Eight impenetrable particles of unequal masses

Point particles of masses 4, 4, 1, 1, 1, 2, 4 and 4 keep that order in a hard box of length 1. H = −Σ(1/mᵢ)∂ᵢ², and ψ vanishes at every contact, so this is a billiard in an 8-simplex. Bound its ground energy E, in units of π².

Bounds are rounded outwards (lower ones down, upper ones up). Percentages come from the printed bounds.

Equal masses m are free fermions with E = 204/m, and adding mass lowers E, so 51 ≤ E ≤ 204.

Let s₀, …, s₈ be the gaps. Their product φ is positive, and its local energy Hφ/φ, whose minimum is a lower bound (Barta), is 1/(2s₀s₁) + 1/(2s₁s₂) + 2/(s₂s₃) + 2/(s₃s₄) + 2/(s₄s₅) + 1/(s₅s₆) + 1/(2s₆s₇) + 1/(2s₇s₈). Apply AM–GM with the weights (6, 3, 8, 6, 7, 5, 4, 6)/45. The resulting monomial is least at s = (6, 9, 11, 14, 13, 12, 9, 10, 6)/90, so π²E ≥ 8×45³/(6¹⁸·7⁷·8⁸·9¹⁸·10¹⁵·11¹¹·12¹⁵·13¹³·14¹⁴·16⁴·24¹²)^(1/45), or E ≥ 60.58.

Dropping the kinetic energy of every (k + 1)-th particle turns it into a wall that may stand anywhere. A block between walls costs e/length², and by Hölder the blocks together cost at least (Σ∛e)³. Unequal blocks are triangles and tetrahedra, certified by finite elements. Their e and all cube roots are rounded down.

k | frozen particles | blocks' masses and e | cost
1 | 1, 3, 5, 7 | (4) 1/4; (1) 1; (2) 1/2; (4) 1/4 | (0.629 + 1 + 0.793 + 0.629)³ ≥ 28.40
1 | 2, 4, 6, 8 | (4) 1/4; (1) 1; (1) 1; (4) 1/4 | (0.629 + 1 + 1 + 0.629)³ ≥ 34.58
2 | 1, 4, 7 | (4, 1) 2.812; (1, 2) 3.643; (4) 1/4 | (1.411 + 1.538 + 0.629)³ ≥ 45.80
2 | 2, 5, 8 | (4) 1/4; (1, 1) 5; (2, 4) 1.821 | (0.629 + 1.709 + 1.221)³ ≥ 45.08
2 | 3, 6 | (4, 4) 5/4; (1, 1) 5; (4, 4) 5/4 | (1.077 + 1.709 + 1.077)³ ≥ 57.64
3 | 1, 5 | (4, 1, 1) 9.474; (2, 4, 4) 4.581 | (2.115 + 1.660)³ ≥ 53.79
3 | 2, 6 | (4) 1/4; (1, 1, 1) 14; (4, 4) 5/4 | (0.629 + 2.410 + 1.077)³ ≥ 69.73
3 | 3, 7 | (4, 4) 5/4; (1, 1, 2) 11.25; (4) 1/4 | (1.077 + 2.240 + 0.629)³ ≥ 61.44
3 | 4, 8 | (4, 4, 1) 6.327; (1, 2, 4) 7.518 | (1.849 + 1.958)³ ≥ 55.17

Each particle moves in k of its k + 1 rows, so E ≥ 28.40 + 34.58 ≥ 62.98, E ≥ (45.80 + 45.08 + 57.64)/2 ≥ 74.26 and E ≥ (53.79 + 69.73 + 61.44 + 55.17)/3 ≥ 80.04. From above, try Πsᵃ, with a power a for each gap.

gap | adjacent Σ1/m | a | Σ(1/m)/(2a − 1) | mean s
s₀ | 1/4 | 1 | 1/4 | 3/36 = 0.083
s₁ | 1/4 + 1/4 = 1/2 | 5/4 | 1/3 | 3.5/36 = 0.097
s₂ | 1/4 + 1 = 5/4 | 7/4 | 1/2 | 4.5/36 = 0.125
s₃ | 1 + 1 = 2 | 2 | 2/3 | 5/36 = 0.139
s₄ | 1 + 1 = 2 | 2 | 2/3 | 5/36 = 0.139
s₅ | 1 + 1/2 = 3/2 | 7/4 | 3/5 | 4.5/36 = 0.125
s₆ | 1/2 + 1/4 = 3/4 | 3/2 | 3/8 | 4/36 = 0.111
s₇ | 1/4 + 1/4 = 1/2 | 5/4 | 1/3 | 3.5/36 = 0.097
s₈ | 1/4 | 1 | 1/4 | 3/36 = 0.083

With Σ(2a + 1) = 36 and the fourth column's sum, Dirichlet's integral gives π²E ≤ 35×34×(159/40)/4. A polynomial factor improves on it:

degree | terms | E ≤ | excess over 80.04 | time
0 | 1 | 119.9 | 50% | 6 ms
1 | 9 | 117.7 | 47% | 6 ms
2 | 45 | 110.0 | 37% | 10 ms
3 | 165 | 106.4 | 33% | 40 ms

So 80.04 ≤ E ≤ 106.4, where the lower bound is that of k = 3. The last trial state has the mean gaps (0.075, 0.093, 0.127, 0.148, 0.149, 0.134, 0.107, 0.092, 0.075).